Weighted clusters for a compass–Γ-type model on a bond-depleted body-centred cubic lattice, K = (−1, −1), Γ = 0.2

Spins 1/2 with Pauli matrices σ = (X, Y, Z) sit on an infinite body-centred cubic lattice with 7/16 of its bonds removed. Its 3D cell has four sites (A, B1 to B3), and B2(1,0,1) is B2 shifted by (1,0,1) cells. Each cell's nine bonds form two symmetry classes:
class 1, K₁ = −1: x-bonds A–B1, A–B2(1,0,1), A–B3; y-bonds A–B1(0,−1,1), A–B2, A–B3(−1,1,0) (making separate nets)
class 2, K₂ = −1: z-bonds B1–B1(1,0,0), B2–B2(1,0,0), B3–B3(1,0,0) (making chains)
H = Σ K σᵞᵢσᵞⱼ + Γ Σ (σᵅᵢσᵝⱼ + σᵝᵢσᵅⱼ) counts each bond once, with Γ = 0.2. Here γ is the bond's own axis, and α and β are the other two. Bound the ground-state energy per site, e.

Bounds are rounded outwards (lower ones down, upper ones up), and a tiny safety margin can shift even round values. Gaps and percentages come from the printed numbers.

Let k₁, k₂ be the means of ⟨σᵞσᵞ⟩ over each class and g₁, g₂ those of ⟨σᵅσᵝ + σᵝσᵅ⟩ over each class. Then e = −1.5 k₁ − 0.75 k₂ + 0.3 g₁ + 0.15 g₂. A symmetry that permutes the bonds' axes permutes X, Y and Z with them, by a rotation that includes time reversal if the permutation is odd. One bond is diagonal in Bell states, with levels 1, 1, −1.4, −0.6. Term by term, e ≥ −(9/4) × 1.4 = −3.1500.

Any state bounds e from above. These repeat a unit along the given cell vectors, perhaps with commuting or disjoint gates on top, so that interval arithmetic can evaluate them on the infinite lattice.
optimized unit | repeated by | e ≤
twelve unentangled spins | (1,0,0) (1,−2,1) (0,1,1) | −1.1570
twelve spins with 27 commuting gates exp(−iθSᶻSᶻ), one a bond, in local axes | (1,0,0) (1,−2,1) (0,1,1) | −1.3442
one 12-site cluster | (1,0,0) (1,−2,1) (0,1,1) | −1.2631
one 12-site cluster joined by two 4-site and one 3-site gate | (1,0,0) (1,−2,1) (0,1,1) | −1.3256

For Anderson's cluster bound, spread one cell's total couplings, −6 for k₁, −3 for k₂, 1.2 for g₁ and 0.6 for g₂, over the matching terms in a cluster, to make an operator W. Averaged over its symmetry copies, ⟨W⟩ = 4e in the ground state, so e ≥ λ/4 for its lowest eigenvalue λ. The weights can be tuned, and other terms added with weights that cancel over equivalent places, since neither changes that average. These are five of 38 clusters tried with tuned weights, each the best trade-off of bound and simplicity in its size range, except IV, picked as a weaker contrast:
I, B1 with its four neighbours: B1, A, A(0,1,−1), B1(1,0,0), B1(−1,0,0)
II, a class-2 bond with five of its six neighbours: B1, B1(1,0,0), A(0,1,−1), A(1,0,0), A, A(1,1,−1), B1(−1,0,0)
III, a class-1 bond with six of its eight neighbours: A, B1, B1(−1,0,0), B1(1,0,0), A(0,1,−1), B3, B2(1,0,1), B1(0,−1,1)
IV, a hexagon with two of its 16 neighbours: A, B2, B2(−1,0,0), A(−1,0,0), B2(0,0,1), B2(1,0,1), B2(1,0,0), B2(−1,0,1)
V, a class-1 bond with its eight neighbours and one further site: A, B1, B1(−1,0,0), B1(1,0,0), A(0,1,−1), B2, B3(−1,1,0), B1(0,−1,1), A(1,0,0), B3, B2(1,0,1)

The table has certified lower bounds on e, with the number of free weights in brackets. The gap is from a row's best bound to the best trial state's energy, relative to that energy's magnitude, 1.3442.
cluster | sites | bonds by class | equal weights | tuned weights | added pair terms | added four-site terms | gap | seconds
I | 5 | 2+2 | −1.7311 | none free | −1.7311 (3) | none free | 29% | <0.1
II | 7 | 4+2 | −1.7140 | −1.6713 (8) | −1.6355 (112) | not run | 22% | 10
III | 8 | 5+2 | −1.8013 | −1.6427 (8) | −1.5998 (97) | not run | 19% | 12
IV | 8 | 4+4 | −1.9243 | −1.8558 (4) | −1.7988 (50) | not run | 34% | 3
V | 11 | 8+2 | −1.7902 | −1.5879 (12) | not run | not run | 18% | 16
On V, tuned weights close 45% of the gap from −1.7902. The 7 sites of II beat the 8 of IV by 0.1633.

Number the sites of V from 1 to 11. Each row's terms share its weight evenly.
for | terms | equal weight | mean in a ground state of that W | tuned weight
k₁ | 1–2 | −0.75 | 0.176 | −2.64
k₁ | 1–6, 1–7 | −1.5 | 0.814 | −0.48
k₁ | 1–8 | −0.75 | 0.814 | −0.24
k₁ | 1–10, 1–11 | −1.5 | 0.462 | −0.43
k₁ | 2–5 | −0.75 | 0.325 | −2.07
k₁ | 4–9 | −0.75 | 0.668 | −0.14
k₂ | 2–3 | −1.5 | 0.885 | −1.47
k₂ | 2–4 | −1.5 | 0.704 | −1.53
g₁ | 1–2 | 0.15 | −0.594 | 0.2
g₁ | 1–6, 1–7 | 0.3 | −0.343 | 0.35
g₁ | 1–8 | 0.15 | −0.343 | 0.18
g₁ | 1–10, 1–11 | 0.3 | −0.964 | 0.37
g₁ | 2–5 | 0.15 | −0.868 | 0.08
g₁ | 4–9 | 0.15 | −1.562 | 0.02
g₂ | 2–3 | 0.3 | −1.065 | 0.29
g₂ | 2–4 | 0.3 | −0.530 | 0.31
Equal weights let k₁ be 0.176 on 1–2 but 0.814 on the equivalent 1–6. Tuning gives these two terms the weights −2.6 and −0.24, and both means become 0.521 in a mixture of the tuned W's lowest states. With these rounded weights, interval Cholesky factorization proves W ≥ −6.3516, so e ≥ −1.5879.

So −1.5879 ≤ e ≤ −1.3442, which is 0.1872 to 0.4309 below the unentangled state's −1.1570. Diagonalizing 16 sites with periods (2,−1,1) (1,1,0) (1,0,−1) gives an uncertified −1.3214, which the upper bound rules out for the infinite lattice.
uncertified mean | optimum of cluster V | best trial state | difference × coefficient in e
k₁ | 0.5213 | 0.3803 | 0.2115
k₂ | 0.6024 | 0.6127 | −0.0077
g₁ | −0.7526 | −0.7456 | 0.0021
g₂ | −0.8559 | −0.6043 | 0.0377
The last column adds up to 0.2436, which differs from cluster V's gap of 0.2437 owing to rounding.

Retuning cluster III, without added terms, at other values of Γ gives these bounds, beside its uncertified means:
Γ | e ≥ | k₁ | k₂ | g₁ | g₂
−0.4 | −2.0545 | 0.52 | 0.56 | 0.97 | 0.90
−0.2 | −1.6426 | 0.53 | 0.60 | 0.94 | 0.74
0 | −1.2991 | 0.58 | 0.58 | 0.05 | −0.0002
0.4 | −2.0545 | 0.52 | 0.56 | −0.97 | −0.90
0.6 | −2.4860 | 0.51 | 0.54 | −0.98 | −0.95
1 | −3.3751 | 0.50 | 0.50 | −1.00 | −1.00
Used as a trial state at another Γ, the original ground state has energy e + (1.5 g₁ + 0.75 g₂)(Γ − 0.2), which can't be below that row's bound. Since e ≤ −1.3442, Γ = 1 gives 1.5 g₁ + 0.75 g₂ ≥ (−3.3751 + 1.3442)/0.8 ≥ −2.539 and Γ = 0 gives 1.5 g₁ + 0.75 g₂ ≤ (−1.2991 + 1.3442)/(−0.2) ≤ −0.225.